Young-diagram inequalities for the SU(5) two-leg ladder

For each n ∈ ℤ, the sites aₙ and bₙ have five states (colours), P swaps two sites, and

H = Σₙ [P(aₙ, aₙ₊₁) + P(bₙ, bₙ₊₁) + P(aₙ, bₙ)].

Bound the ground-state energy per cell, e, in exact rationals.

Bounds are rounded outwards (lower ones down, upper ones up), but values after ≈ are rounded to the nearest. The gap and percentages come from the printed bounds.

Averaged over n, let x = ⟨P(aₙ, aₙ₊₁) + P(bₙ, bₙ₊₁)⟩/2 and y = ⟨P(aₙ, bₙ)⟩, so that e = 2x + y. A block here is two groups of sites, with one coupling inside each and one between them. The sum P(A) of all swaps in a group equals Σ(column − row) over the boxes of its Young diagram, which has at most five rows and is written by row lengths. The swaps across are P(A; B) = P(A ∪ B) − P(A) − P(B), and α⊗β → γ gives the diagrams of A, B and A ∪ B. A block's lowest level, averaged over its images under the lattice's symmetries, is a linear inequality on the means, and a linear program combines these.

Single bonds give x ≥ −1 and y ≥ −1, so e ≥ −2 − 1 = −3. Such blocks of three, four, five or six gain nothing in x and y alone.

Bring in the uncoupled p = ⟨P(aₙ, bₙ₊₁) + P(bₙ, aₙ₊₁)⟩/2, which must cancel in the end:
- 2P(b₁, a₂; a₁) − P(b₁, a₂) is least for [11]⊗[1] → [111], at 2(−3 + 1) − (−1) = −3, tied with [2]⊗[1] → [21], so 2x + 2y − p ≥ −3.
- P(a₁, b₁, a₃, b₃; a₂, b₂) − P(a₂, b₂) is least for [1111]⊗[2] → [21111], at (−9 + 6 − 1) − 1 = −5, tied with [211]⊗[11] → [21111], [211]⊗[2] → [2211] and [22]⊗[2] → [222], so 4x − y + 4p ≥ −5.
Then e = (2/7)x + (4/7)(2x + 2y − p) + (1/7)(4x − y + 4p) ≥ −2/7 − 12/7 − 5/7 = −19/7 ≈ −2.7143. An optimal point is x = −1, y = −5/7, p = −3/7.

Bring in the uncoupled q = ⟨P(aₙ, aₙ₊₂) + P(bₙ, bₙ₊₂)⟩/2, which must cancel in the end:
- 3P(a₁, b₂, a₃; a₂) − P(a₁, b₂, a₃) is least for [111]⊗[1] → [1111], at 3(−6 + 3) − (−3) = −6, tied with [21]⊗[1] → [211] and [3]⊗[1] → [31], so 6x + 3y − 2p − q ≥ −6.
- P(a₁, b₂, b₃; b₁, a₂, a₃) is least for [111]⊗[21] → [21111], at −9 + 3 − 0 = −6, tied with [21]⊗[111] → [21111], so 2x + 3y + 2p + 2q ≥ −6.
- 2P(a₁, a₃; a₂) − P(a₁, a₃) is least for [11]⊗[1] → [111], at 2(−3 + 1) − (−1) = −3, tied with [2]⊗[1] → [21], so 4x − q ≥ −3.
Then e = (1/6)(6x + 3y − 2p − q) + (1/6)(2x + 3y + 2p + 2q) + (1/6)(4x − q) ≥ −1 − 1 − 1/2 = −5/2 = −2.5. An optimal point is x = −15/16, y = −5/8, p = −3/8, q = −3/4.

All two-group blocks of up to six among seven consecutive sites (ordered a₁, b₁, a₂, …), with 7 unknowns, stay at −5/2. The uncoupled p and q were picked with hindsight, by trying subsets of the means in this program's certificate.

From above, take products of antisymmetrized blocks. A swap is −1 inside one, and between blocks its mean is the chance of equal colours. Periods of 1, 2, 3, 4 and 5 cells were searched.
- Single sites, repeated every two cells: give colour 1 to a₁, b₂ and colour 2 to b₁, a₂. Then x = 0 and y = 0, so e ≤ 0.
- Pairs, repeated every two cells: antisymmetrize a₁b₁ in colours {1, 2} and a₂b₂ in colours {3, 4}. Then x = 0 and y = −1, so e ≤ −1.
- Up to five sites, repeated every four cells: antisymmetrize a₁b₁a₂b₂ in colours {1, 2, 3, 4} and a₃b₃a₄b₄ in colours {1, 2, 3, 5}. Then x = (−4×1 + 4×3/16)/8 = −13/32 and y = −1, so e ≤ −29/16 = −1.8125.

Numerically, weighted clusters of 7 sites certify e ≥ −2.445 (0.1 s), and a matrix-product state of bond dimension 32 certifies e ≤ −2.095 (20 s). The gap between the rational bounds −5/2 and −29/16 is 0.6875, about 26% of the best upper bound's depth below the infinite-temperature energy of 0.6.

The matrix-product state has x = −0.557, y = −0.981, p = −0.508 and q = 0.195 (uncertified).